Delsarte–Yudin bounds for 25 pure states on ℂP² with the Riesz repulsion 1/√r

N = 25 pure states of a system with 3 levels act as classical particles. Unit vectors x and y have the distance r = √(1 − |⟨x,y⟩|²). The energy E sums 1/√r over all 300 pairs, and E₀ is its minimum.

Bounds are rounded outwards (lower ones down, upper ones up). Gaps come from the printed bounds, and shares of the gap are rounded so that they add up.

With t = |⟨x,y⟩|², a pair has f(t) = 1/(1 − t)^(1/4). The zonal polynomials of ℂP² are P₁ = (3t − 1)/2, P₂ = (10t² − 8t + 1)/3, P₃ = (35t³ − 45t² + 15t − 1)/4, P₄ = (126t⁴ − 224t³ + 126t² − 24t + 1)/5, … By the addition theorem, each structure factor S_k = 1 + (2/25) Σ_pairs P_k(t) is a sum of squares. For h = Σ c_k P_k,
E = 312.5 c₀ − 12.5 h(1) + Σ_pairs (f − h) + 12.5 Σ_(k≥1) c_k S_k,
so E₀ ≥ 312.5 c₀ − 12.5 h(1) if h ≤ f and c₁, c₂, … ≥ 0.

Where should h touch f? The uniform moments are ⟨t^j⟩ = 1/3, 1/6, 1/10, 1/15, … If S₁ to S_m vanished, a particle's 24 partners would have Σ t^j = 25⟨t^j⟩ − 1 = 22/3, 19/6, 3/2, 2/3, … up to j = m. Rule m, the Gauss or Radau quadrature for these sums, puts w partners at each root t of a polynomial. As f's derivatives are nonnegative, its Hermite interpolant there is an h ≤ f. Each has c_k ≥ 0, and proves E₀ ≥ 12.5 Σ w f. The last column is the rule's own 1 + Σ w P_(m+1)(t), which no real configuration can make negative. All entries are calculated from the unrounded t and w.
m | polynomial | t (w) | f(t) | lower bound | S_(m+1)
1 | 36t − 11 | 11/36 (24) | 1.095 | 328.63 | −3.1
2 | t(44t − 19) | 0 (7.02), 0.432 (16.98) | 1.000, 1.152 | 332.224 | −1.2
3 | 160t² − 92t + 7 | 0.090 (10.9), 0.485 (13.1) | 1.024, 1.180 | 332.782 | 1.4
At m = 4, the rule has a root outside (0, 1). Rule 3 has S₅ = 2.3, S₆ = −0.29, S₇ = 1.0, S₈ = 1.5, S₉ = 0.99.

For an explicit h of degree 3, round the nodes to 0.1, 0.1, 0.5, 0.5 (doubled where h is tangent). Calculated unrounded and shown to 5 decimals, f's divided differences are
order 0: 1.02669, 1.02669, 1.18921, 1.18921
order 1: 0.28519, 0.40629, 0.5946
order 2: 0.30275, 0.47078
order 3: 0.42006
h = 1.02669 + 0.28519(t − 0.1) + 0.30275(t − 0.1)² + 0.42006(t − 0.1)²(t − 0.5)
= 0.9991 + 0.27085t + 0.00871t² + 0.42006t³
= 1.13284 + 0.35323 P₁ + 0.16464 P₂ + 0.04801 P₃.
Here f − h = (t − 0.1)²(t − 0.5)² f⁽⁴⁾(ξ)/24 ≥ 0, h(1) = 1.69872 and E₀ ≥ 332.77.

Rule 3 violates S₆ ≥ 0. Linear programs go further, with h ≤ f proved in interval arithmetic.
degree | k > 3 held at S_k ≈ 0 | nearest shells t (w) with w ≥ 0.01, uncertified | lower bound | next S_k ≤ −0.002 (k ≤ 16) | seconds
6 | 6 | 0 (0.94), 0.104 (10.17), 0.487 (12.9) | 332.7913 | – | 0.05

The best of 1000 numerical descents has, numerically, 13 kinds of site, with t from 0.0003 to 0.599. Its verified energy gives 332.7913 ≤ E₀ ≤ 332.8875. Random positions average 342.857, so the correlation energy (the amount that the upper bound saves) is 9.970. Relative to the correlation energy, the gap is 43% at degree 1, 6.7% at 2, 1.1% at 3 and 0.96% at 6.

Of the remaining gap of 0.0962, Σ (f − h) supplies 63.7% (all shares are uncertified, and from unrounded values). Here the trial's pairs are assigned to the relaxed optimum's nearest shell in t:
r | partners, relaxed | partners, trial | share of gap
0.716 | 12.9 | 12.72 | 50.1%
0.947 | 10.2 | 7.36 | 12.1%
1.000 | 0.94 | 3.92 | 1.5%
The S_k supply 36.3%. Forbidding P_k at degree 6 adds the last column to the relative gap. A 0 means zero within the solvers' tolerance.
k | c_k | relaxed S_k | trial S_k | share of gap | loss
1 | 0.350 | 0 | 2.8×10⁻⁵ | 0.1% | 272%
2 | 0.160 | 0 | 0.0011 | 2.3% | 37%
3 | 0.0439 | 0 | 0.017 | 9.8% | 5.4%
4 | 0 | 1.5 | 1.8 | 0% | 0
5 | 0 | 2.1 | 1.3 | 0% | 0
6 | 0.00254 | 0 | 0.73 | 24.1% | 0.089%

No slack term can exceed the gap, so a ground state has every r ≥ 0.4 (by interval bounds on the last f − h; the trial's least is 0.634) and S₁ ≤ 0.0962/(12.5c₁) ≤ 0.022.